Bounds on the spin states of a ligand-bridged pair of ions of spin 1/2 and 3/2

The cluster has five orbitals and six electrons, with model parameters in eV:
- ion A: orbital d₁ at ε = 0; U = 4
- ligand L: orbital p at ε = −4; U = 4
- ion B: orbitals d₁, d₂ and d₃ at ε = −5.6; U = 4, J = 0.6
Each atom has Σ εᵢnᵢ + U Σ nᵢ↑nᵢ↓, plus Kanamori's (U − 5J/2)nᵢnⱼ − 2J Sᵢ·Sⱼ + J(c†ᵢ↑c†ᵢ↓cⱼ↓cⱼ↑ + h.c.) for each pair of its orbitals. The hopping −t Σσ (c†ᵢσ cⱼσ + h.c.) has t = 0.8 for A(d₁)–L(p) and B(d₁)–L(p).

E(S) is this finite model's lowest energy with total spin S, measured from −14.2 eV, the rounded minimum without hopping. Which spin is lowest, and how much of the Hilbert space does a proof need?

Bounds are rounded outwards (lower ones down, upper ones up, after a tiny safety margin that can shift even round values). Differences and percentages come from the printed numbers.

Write n(s) for an atom with n electrons and spin s. The atomic multiplets used below are
- A: 0(0) at 0; 1(1/2) at 0; 2(0) at 4
- L: 0(0) at 0; 1(1/2) at −4; 2(0) at −4
- B: 2(1) at −9; 3(3/2) at −10.2; 3(1/2) at −8.4; 4(1) at −6.2; 4(0) at −5

Sort the states of spin S into classes by the multiplet on each atom. If a state's parts have lengths xₖ, then ⟨H⟩ ≥ Σ fₖxₖ² − 2Σ τₖₗxₖxₗ, where fₖ is class k's atomic energy and τₖₗ, for l < k, is the norm of the hopping between two classes. So this comparison matrix's lowest eigenvalue bounds E(S) from below. H also conserves the parity of the electron count in each of {A(d₁), L(p), B(d₁)}, B(d₂) and B(d₃), so each parity sector can have its own matrix, and E(S) is at least the least of their bounds. Numerically a lowest state lies in (even, odd, odd) for S = 1 and 2. There the matrix has nine classes for S = 1 and three classes for S = 2.

class | A L B | f | τ to earlier rows, S = 1 | τ to earlier rows, S = 2 | x² at the bound, S = 1 | true weight
1 | 1(1/2) 2(0) 3(3/2) | 0 | – | – | 0.902 | 0.922
2 | 1(1/2) 2(0) 3(1/2) | 1.8 | – | no such state | 0.009 | 0.00006
3 | 0(0) 2(0) 4(1) | 4 | – | no such state | 0.003 | 0.002
4 | 1(1/2) 1(1/2) 4(1) | 4 | 0.800 to 1, 0.800 to 2, 1.13 to 3 | 0.800 to 1 | 0.047 | 0.038
5 | 2(0) 1(1/2) 3(3/2) | 4 | 0.800 to 1 | 0.800 to 1 | 0.036 | 0.036
6 | 1(1/2) 1(1/2) 4(0) | 5.2 | 0.800 to 2 | no such state | 0.0002 | <10⁻⁵
7 | 2(0) 2(0) 2(1) | 5.2 | 0.924 to 5 | no such state | 0.001 | 0.001
8 | 2(0) 1(1/2) 3(1/2) | 5.8 | 0.800 to 2, 0.653 to 7 | no such state | 0.0004 | 0.00006
9 | 2(0) 0(0) 4(1) | 12 | 1.13 to 4, 0.924 to 5, 0.653 to 8 | no such state | 0.001 | 0.0009

With their entries unrounded, the matrices' lowest eigenvalues are at least −0.3417 and −0.2979. Next, keep all states below a cut in f. Alone they give an upper bound. Keeping their coupling to the rest, whose own block is replaced by floors from its comparison matrix, gives a lower bound. For S = 1 the cuts keep 1, 6, 32 and 36 of 45 states. The last row is a verified diagonalization, and the others took 0.1 s in all.

method | E(1) | E(2)
classes by charge alone | ≥ −0.486 | ≥ −0.298
classes by multiplet | ≥ −0.355 | ≥ −0.298
classes by multiplet and parity | ≥ −0.342 | ≥ −0.298
cut at 1 eV | [−0.342, 0.001] | [−0.298, 0.001]
cut at 3 eV | [−0.342, 0.001] | [−0.298, 0.001]
cut at 6 eV | [−0.321, −0.309] | [−0.298, −0.297]
cut at 10 eV | [−0.321, −0.309] | [−0.298, −0.297]
all states | [−0.3205, −0.3204] | [−0.2979, −0.2978]

For S = 1 the multiplet bound in the sector shown misses the last row's upper end by 0.0213 eV, or 6.6% of |E(1)|, which measures the gain from hopping. Making the true state's couplings between classes all negative changes nothing, so the slack comes from its parts not attaining the norms and floors. The ground state is a triplet, as the same diagonalization puts the spins not shown at or above 1.36 eV, and the quintet is 22.5 to 22.7 meV higher. Given its upper bound, the rows down to classes by charge alone already exclude the other spin shown.

With every hopping scaled, the bound by multiplet and parity and a numerical eigenvector give these brackets.

factor | E(1) | E(2) | width/|E(1)|
0.25 | [−0.02009, −0.02000] | [−0.01991, −0.01990] | 0.45%
0.5 | [−0.0814, −0.0800] | [−0.07847, −0.07846] | 1.8%
1.5 | [−0.818, −0.720] | [−0.62298, −0.62297] | 14%
2 | [−1.517, −1.276] | [−1.01994, −1.01993] | 19%